Barta bounds for the 3dδ level of PO²²⁺ at R = 0.25

An electron in ℝ³ has H = −½Δ − 15/r_A − 8/r_B in atomic units, with A and B fixed 0.25 apart. With ξ = (r_A+r_B)/0.25 and η = (r_B−r_A)/0.25, 3dδ is ρ²e^(2iφ)f(ξ)g(η), in cylindrical ρ and φ, where f has no node and g has no node. We enclose its energy E without any integral.

Bounds are rounded outwards (lower ones down, upper ones up). Gaps come from the printed bounds.

The atomic ψ = ρ²e^(2iφ)exp(−5r_A) has Hψ/ψ = −25/2 − 8/r_B, which has no floor. With both cusps, ρ²e^(2iφ)exp(−5r_A − (8/3)r_B) has Hψ/ψ = −289/18 − (40/3)cos θ, where AB subtends θ at the electron, so −529/18 ≤ E ≤ −49/18.

For E = −32p², 2r_Ar_B(H−E) acts on fg as the sum of
X = −(ξ²−1)∂² − 6ξ∂ + p²(ξ²−1) − 5.75ξ and Y = −(1−η²)∂² + 6η∂ + p²(1−η²) − 1.75η.
X's lowest eigenvalue α and Y's lowest β grow with p and cancel at 3dδ, so α + β ≥ 0 at some p proves E ≥ −32p². By Barta's inequality they lie within the ranges of Xf/f and Yg/g for positive trial functions.

From below, take p = 0.926, t = (ξ−1)/(ξ+1) in [0,1), and f = (ξ+1)^(0.11) e^(−0.926ξ)h(t). Then Xf/f has the term (1.852×3.11 − 5.75)ξ ≥ 0.00972, and the rest is −0.53372 − 0.2321t − [t(1−t)²h″ + (3 − 5.484t − 1.22t²)h′]/h. Put h = exp(∫v dt) with v = 0.03. That makes the rest
−0.62372 − 0.06848t + 0.0384t² − 0.0009t³,
whose turning and end values are −0.62372 at t = 0, −0.65492 at 0.92 and −0.65470 at 1. Adding the ξ term's 0.00972, α ≥ −0.6453.
Put g = exp(∫v dη) with v = 0.3 + 0.12η. Then Yg/g = 0.85748 − 1.75η − 0.85748η² − (1−η²)(0.21 + 0.072η + 0.0144η²) + 6η(0.3 + 0.12η)
= 0.64748 − 0.022η + 0.05812η² + 0.072η³ + 0.0144η⁴,
whose turning and end values are 0.67000 at η = −1, 0.67147 at −0.85, 0.64573 at 0.15 and 0.77000 at 1. So β ≥ 0.6457, α + β ≥ 0.0004, and E ≥ −32(0.926)² ≥ −27.44. Here and below, coefficients are shown rounded, but each step and value uses the exact ones.

From above, take p = 0.92, and f = (ξ+1)^(0.12) e^(−0.92ξ)h(t). Then Xf/f has the term (1.84×3.12 − 5.75)ξ ≤ −0.0092, and the rest is −0.5808 − 0.2544t − [t(1−t)²h″ + (3 − 5.44t − 1.24t²)h′]/h. Put h = exp(∫v dt) with v = 0.04. That makes the rest
−0.7008 − 0.0384t + 0.0528t² − 0.0016t³,
whose turning and end values are −0.7008 at t = 0, −0.7079 at 0.37 and −0.6880 at 1. Adding the ξ term's −0.0092, α ≤ −0.697.
Put g = exp(∫v dη) with v = 0.3 + 0.1η. Then Yg/g = 0.8464 − 1.75η − 0.8464η² − (1−η²)(0.19 + 0.06η + 0.01η²) + 6η(0.3 + 0.1η)
= 0.6564 − 0.01η − 0.0664η² + 0.06η³ + 0.01η⁴,
whose turning and end values are 0.5500 at η = −1, 0.6568 at −0.07, 0.6398 at 0.71 and 0.6500 at 1. So β ≤ 0.657, α + β ≤ −0.04, and E ≤ −32(0.92)² ≤ −27.08.

At p = 0.926, α's floor −0.6453 becomes −0.76 without the coefficient 0.03. At p = 0.926, β's floor 0.6457 becomes −1.03 without the coefficient 0.3 and −0.05 without the coefficient 0.12. Without (ξ+1)^(0.11), Xf/f would fall like −0.194ξ and give no bound.

Tuning p and the polynomials in the two exponents, of the listed degrees in t and η, gives these bounds on E. It starts from a fit to the finite-difference results below. The slack is how far the floors lie under α and β at the true p.
degrees | lower | upper | gap/(−E) | slack under α, β | time
0, 0 | −37.4 | −23.2 | 52% | 0.1, 2 | 4 ms
0, 1 | −29.4 | −26.6 | 10% | 0.1, 0.7 | 30 ms
1, 2 | −27.351 | −27.275 | 0.28% | 0.0008, 0.008 | 70 ms
1, 3 | −27.329 | −27.295 | 0.12% | 0.0008, 0.0002 | 70 ms
2, 4 | −27.32632 | −27.32591 | 0.0015% | 2×10⁻⁵, 5×10⁻⁵ | 90 ms
3, 6 | −27.3261186 | −27.3261150 | 1.3×10⁻⁵% | <10⁻⁶, <10⁻⁶ | 0.1 s

Finite differences, uncertified, give E ≈ −27.3261 and α = −β ≈ −0.6542. At degree 2, the best Yg/g touches its floor at −1.00 (weight 0.11) and 0.23 (weight 0.89), the weights being the Lagrange multipliers of the search for the highest floor. As a distribution these have ⟨η⟩ = 0.09 and ⟨η²⟩ = 0.16, against the true 0.09 and 0.15.